Inner projections for two particles on a sphere around a magnetic monopole, with inverse-quartic repulsion

Two charged particles on a sphere that is pierced evenly by one flux quantum have H = ½(π₁² + π₂²) + V, with V = 50/r⁴ along the chord r, for unit radius. The π are kinetic momenta, every Landau level is kept, and there is no Zeeman term. E is the lowest level with total angular momentum 0, whose states are spatially antisymmetric.

Bounds are rounded outwards (lower ones down, upper ones up). Gaps come from the printed numbers.

Write the state as f(r) times the free state in the lowest Landau level. On f, H = 1/2 + K + V, and means ⟨…⟩ have the weight r³ on [0, 2]. Here Krᵏ = ¼k(k + 4) rᵏ − k(k + 2) rᵏ⁻², so Kr = −3/r + (5/4)r and Kr² = −8 + 3r². Its levels are 0, 3, 8, 15, … ⟨Krᵏ⟩ = 0 and ⟨r⟩ = 8/5 give ⟨r⁻¹⟩ = 2/3, ⟨r²⟩ = 8/3, ⟨r³⟩ = 32/7, ⟨r⁴⟩ = 8, ⟨r⁵⟩ = 128/9, ⟨r⁶⟩ = 128/5, ⟨r⁷⟩ = 512/11 and ⟨r⁸⟩ = 256/3.

Schwarz's inequality gives V ≥ |g⟩⟨g|/⟨g²/V⟩ for any g. Choosing g = (K − ε)f makes this weaker repulsion solvable: it lifts as many of K's levels above ε as the quadratic form G = ⟨fg⟩ + ⟨g²/V⟩ has negative directions. Try f = 1, with Kf = 0 and 1/V = r⁴/50:
⟨r⁴f²⟩ = ⟨r⁴⟩ = 8.
So G = (4/25)ε² − ε, negative from 0 to 6.250. K's next level is 3, so this proves only E − 1/2 ≥ 3.

At ε = 5.377, two levels must be lifted:
f = 1 + 0.1992r − 0.4121r²
g = −0.5976/r − 2.0802 − 0.8220984r + 0.9795617r²
⟨fg⟩ ≈ −0.5092
⟨g²/V⟩ ≈ 0.1335;
f = 1 − 2.978r + 1.843r²
g = 8.934/r − 20.121 + 12.290206r − 4.380811r²
⟨fg⟩ ≈ ⟨8.934/r − 46.726452 + 88.675906r − 78.064047r² + 35.696905r³ − 8.0738347r⁴⟩ ≈ −8.46462
⟨g²/V⟩ ≈ ⟨1.5963271r² − 7.1904406r³ + 12.489121r⁴ − 11.457176r⁵ + 6.5468352r⁶ − 2.1536428r⁷ + 0.3838301r⁸⟩ ≈ 8.46295.
G ≈ [[−0.3757, −0.000208], [−0.000208, −0.00167]] is negative definite, so E − 1/2 ≥ 5.377. Bazley's projection on 1, 2, 4, 8 and 16 of K's eigenfunctions gives 3.000, 5.338, 5.40986, 5.41018377 and 5.410184000.

Building f from the first n of 1, r, r², …, with Rayleigh–Ritz in r, r², r³, …, encloses E − 1/2. Gaps are relative to V's shift of this level, about 5.41.
n | lower | upper | gap | time
2 | 5.23 | 5.89 | 12% | 10 ms
3 | 5.377 | 5.430 | 0.98% | 10 ms
4 | 5.4099 | 5.4110 | 0.020% | 10 ms
6 | 5.410176 | 5.410217 | 0.00076% | 20 ms
8 | 5.4101831 | 5.4101854 | 4.3×10⁻⁵% | 40 ms
12 | 5.4101840002 | 5.4101840027 | 4.6×10⁻⁸% | 70 ms
So 5.9101840002 ≤ E ≤ 5.9101840027.